Sturmian bounds for LiH₅⁷⁺ as a piece of the face-centred cubic lattice

Nuclei 1–6, of charges 1, 3, 1, 1, 1, 1, are fixed at (0,0,0), (1,1,0), (1,2,1), (2,0,0), (2,1,1) and (3,2,1), in units of 1.2/√2. An electron in ℝ³, at distances r₁, …, r₆ from them, has H = −½Δ − 1/r₁ − 3/r₂ − 1/r₃ − 1/r₄ − 1/r₅ − 1/r₆ in atomic units. We enclose its ground energy E.

Bounds are rounded outwards (lower ones down, upper ones up), and the ratios Mv/v up for E's lower bound and down for its upper one. Gaps and percentages of −E come from the printed bounds.

The point group is C₁, and no two sites are equivalent. The table gives the distances Rᵢⱼ, the potential of the other charges Zⱼ, and ⟨H⟩ (rounded up) in each nucleus's own 1s orbital. Distances, overlaps and matrices are shown rounded, but used unrounded.
site | to 1 | to 2 | to 3 | to 4 | to 5 | to 6 | Σ Zⱼ/Rᵢⱼ | 1s energy
1 | 0 | 1.2 | 2.08 | 1.70 | 2.08 | 3.17 | 4.37 | −4.26
2 | 1.2 | 0 | 1.2 | 1.2 | 1.2 | 2.08 | 3.81 | −8.30
3 | 2.08 | 1.2 | 0 | 2.08 | 1.2 | 1.70 | 4.88 | −4.61
4 | 1.70 | 1.2 | 2.08 | 0 | 1.2 | 2.08 | 4.88 | −4.61
5 | 2.08 | 1.2 | 1.2 | 1.2 | 0 | 1.2 | 5.48 | −4.96
6 | 3.17 | 2.08 | 1.70 | 2.08 | 1.2 | 0 | 3.66 | −3.84
Site 2 gives E ≤ −8.30, and merging all 8 units of charge gives E ≥ −32.

In the inner product of −½Δ + k²/2, k/rᵢ = Σₙ Pᵢₙ/n, where Pᵢₙ projects on the n² Sturmians of shell n about site i (hydrogen orbitals, all with exponent k). So H ≥ −k²/2 exactly when K = Σ ZᵢPᵢₙ/n is at most k (Birman–Schwinger). Past shell N, replacing 1/n by 1/(N+1) raises K and gives a lower bound on E, while replacing it by 0 gives an upper bound. As Σₙ Pᵢₙ = 1, either leaves a finite matrix.

For N = 1, K ≤ 4 + ½Σ ZᵢPᵢ₁, and that sum's nonzero eigenvalues are those of Mᵢⱼ = S(Rᵢⱼ)Zⱼ, with the overlap S(R) = (1+kR)e^(−kR). For a positive v, the top one lies between the least and greatest (Mv)ᵢ/vᵢ (Collatz–Wielandt). At k = 5.6, S(1.2) = 0.0093, S(1.70) = 0.00078 and the rest are under 0.0005. With v = 1 the greatest ratio is 3.038. So K ≤ 4 + 3.038/2 ≤ 5.6, and E ≥ −15.68.
For the upper bound, K ≥ Σ ZᵢPᵢ₁. At k = 3.05, S(1.2) = 0.120, S(1.70) = 0.035, S(2.08) = 0.013 and S(3.17) = 0.00067. Here are M and a v:
M | 1 | 2 | 3 | 4 | 5 | 6 | v | Mv/v
1 | 1 | 0.360 | 0.013 | 0.035 | 0.013 | 0.001 | 1 | 3.219
2 | 0.120 | 3 | 0.120 | 0.120 | 0.120 | 0.013 | 6 | 3.079
3 | 0.013 | 0.360 | 1 | 0.013 | 0.120 | 0.035 | 1 | 3.304
4 | 0.035 | 0.360 | 0.013 | 1 | 0.120 | 0.013 | 1 | 3.326
5 | 0.013 | 0.360 | 0.120 | 0.120 | 1 | 0.120 | 1 | 3.411
6 | 0.001 | 0.039 | 0.035 | 0.013 | 0.120 | 1 | 0 | –
So K reaches 3.079 ≥ 3.05, and E ≤ −4.65125.

More shells, with k tuned, give these bounds in interval arithmetic.
N | functions | tail 8/(N+1) | lower | upper | gap/(−E) | time
1 | 6 | 4 | −15.2 | −4.7 | 127% | 40 ms
2 | 30 | 8/3 | −11.0 | −5.6 | 65% | 30 ms
3 | 84 | 2 | −9.41 | −6.83 | 31% | 50 ms
4 | 180 | 8/5 | −8.87 | −7.57 | 16% | 70 ms
6 | 546 | 8/7 | −8.53 | −8.08 | 5.4% | 0.3 s
8 | 1224 | 8/9 | −8.44 | −8.23 | 2.5% | 1.4 s
9 | 1710 | 4/5 | −8.42 | −8.26 | 1.9% | 3.1 s
From N = 6 to 9 the gap falls like N^−2.6. At N = 9 the printed upper bound still doesn't beat site 2's single orbital, −8.30. An uncertified Ritz calculation in 303 Gaussians gives −8.36.

A cut only misprices the weight beyond it. Here, uncertified, are the N = 9 trial state's weights ⟨Pᵢₙ⟩ in percent, the Gaussians' ⟨1/rᵢ⟩ = −∂E/∂Zᵢ, and the same derivative of the N = 2 lower bound.
site | n=1 | 2 | 3 | 4 | 5 | 6 | 7 | 8 | n>8 | ⟨1/rᵢ⟩ | at N=2
1 | 1.0 | 8.1 | 27.1 | 32.6 | 13.2 | 5.5 | 3.0 | 2.0 | 7.5 | 0.822 | 1.54
2 | 87.2 | 11.7 | 1.0 | 0.1 | <0.1 | <0.1 | <0.1 | <0.1 | <0.1 | 2.96 | 4.57
3 | 1.5 | 10.1 | 29.1 | 30.3 | 11.2 | 5.5 | 2.9 | 2.0 | 7.4 | 0.854 | 1.54
4 | 1.5 | 10.5 | 29.7 | 29.9 | 10.5 | 5.5 | 2.9 | 2.1 | 7.4 | 0.861 | 1.54
5 | 2.2 | 12.0 | 30.2 | 28.0 | 9.8 | 5.5 | 2.9 | 2.0 | 7.4 | 0.887 | 1.55
6 | <0.1 | 0.3 | 2.6 | 10.6 | 22.5 | 22.8 | 11.7 | 7.3 | 22.2 | 0.494 | 1.53
So ⟨−½Δ⟩ ≈ −8.358 + 0.822 + 3×2.96 + 0.854 + 0.861 + 0.887 + 0.494 ≈ 4.4. Cutting only some sites from 6 shells to 2 drops the lower bound from −8.530 to −9.091 for {6} (6.8% of −E), −8.853 for {1} (3.9%), −8.843 for {3} (3.8%), −8.839 for {4} (3.7%), −8.833 for {5} (3.7%) and −8.532 for {2} (0.024%).

Changing the charge of {4}, at N = 6:
charge | E
0.25 | [−7.88, −7.47]
0.5 | [−8.10, −7.67]
0.75 | [−8.32, −7.88]
1 | [−8.53, −8.08]
1.25 | [−8.75, −8.29]
1.5 | [−8.98, −8.51]
E is concave in it, with slope −⟨1/r₄⟩. So the chords from 1 to 0.25 and 1.5 prove 0.26 ≤ ⟨1/r₄⟩ ≤ 1.80.